The saturation field of a Heisenberg magnet on an infinite sawtooth chain

Site i has spin sᵢ and spin vector Sᵢ (ħ = 1). H is the sum of h over all shifts of the site numbers by multiples of 2. When −BΣᵢ Sᵢᶻ is added, the fully polarized state is a ground state exactly when B ≥ B*. Enclose B* for
  (a) h = S₁·S₂ + S₁·S₃ + S₂·S₃, with all spins 1/2
  (b) h = 3S₁·S₂ + 2S₁·S₃ + S₂·S₃, with all spins 1
  (c) h = S₁·S₂ + S₁·S₃ + S₂·S₃, with all spins 1
  (d) h = 3S₁·S₂ + 3S₁·S₃ + 2S₂·S₃, with all spins 1

Bounds are rounded outwards (lower ones down, upper ones up). Percentages come from the rounded numbers as printed.

(a) Put nᵢ = sᵢ − Sᵢᶻ ≥ 0 and let J be the couplings. Counted from the polarized state, the energy is Σ Jnᵢnⱼ + Σ (B − Σⱼ Jsⱼ)nᵢ plus the transverse exchange. With |A|² = A†A, that exchange is the cross part of W/2, where
  W = |S₁⁺ + S₂⁺ + S₃⁺|² + translates.
The rest of W is Σ κᵢSᵢ⁻Sᵢ⁺, and Sᵢ⁻Sᵢ⁺ = nᵢ(2sᵢ + 1 − nᵢ) ≤ 2sᵢnᵢ. Both W and Σ Jnᵢnⱼ are nonnegative and can be dropped. So no number of flips lowers the energy once B ≥ Σⱼ Jsⱼ + κᵢsᵢ at every site:
site | Σⱼ Jsⱼ | κᵢ | field
1 | 2 | 1 + 1 = 2 | 3
2 | 1 | 1 | 3/2
So B* ≤ 3.

One magnon, made by Σ uᵢSᵢ⁻, lowers the energy if B < Σ Jsᵢsⱼ(uᵢ − uⱼ)²/Σ sᵢuᵢ². With u = (1, 0), changing sign from cell to cell,
  B* ≥ [(1/2)·1² + (1/4)·2²]/[(1/2)·1²] = 3. The bounds meet, so B* = 3.

(b) Now
  W = (1/2)|S₁⁺ + 4S₂⁺|² + (1/2)|2S₁⁺ + S₂⁺ + 2S₃⁺|² + translates.
It is enough that B reach these fields:
site | Σⱼ Jsⱼ | κᵢ | field
1 | 8 | 1/2 + 2 + 2 = 9/2 | 25/2
2 | 4 | 8 + 1/2 = 17/2 | 25/2
So B* ≤ 25/2.

With u = (4, −1), changing sign from cell to cell,
  B* ≥ [3·5² + 2·8² + 3²]/[4² + 1²] = 212/17 ≥ 12.4705.

Hence 12.4705 ≤ B* ≤ 12.5, a gap of 0.24% of the lower bound.

(c) Now
  W = |S₁⁺ + S₂⁺ + S₃⁺|² + translates.
It is enough that B reach these fields:
site | Σⱼ Jsⱼ | κᵢ | field
1 | 4 | 1 + 1 = 2 | 6
2 | 2 | 1 | 3
So B* ≤ 6.

With u = (1, 0), changing sign from cell to cell,
  B* ≥ [2·1² + 2²]/[1²] = 6. The bounds meet, so B* = 6.

(d) Now
  W = (1/4)|S₁⁺ + 4S₂⁺|² + |S₁⁺ + S₃⁺|² + 2|S₁⁺ + S₂⁺ + S₃⁺|² + translates.
It is enough that B reach these fields:
site | Σⱼ Jsⱼ | κᵢ | field
1 | 11 | 1/4 + 1 + 1 + 2 + 2 = 25/4 | 69/4
2 | 5 | 4 + 2 = 6 | 11
So B* ≤ 69/4.

With u = (8, −1), changing sign from cell to cell,
  B* ≥ [3·9² + 3·16² + 2·7²]/[8² + 1²] = 1109/65 ≥ 17.0615.

Hence 17.0615 ≤ B* ≤ 17.25, a gap of 1.1% of the lower bound.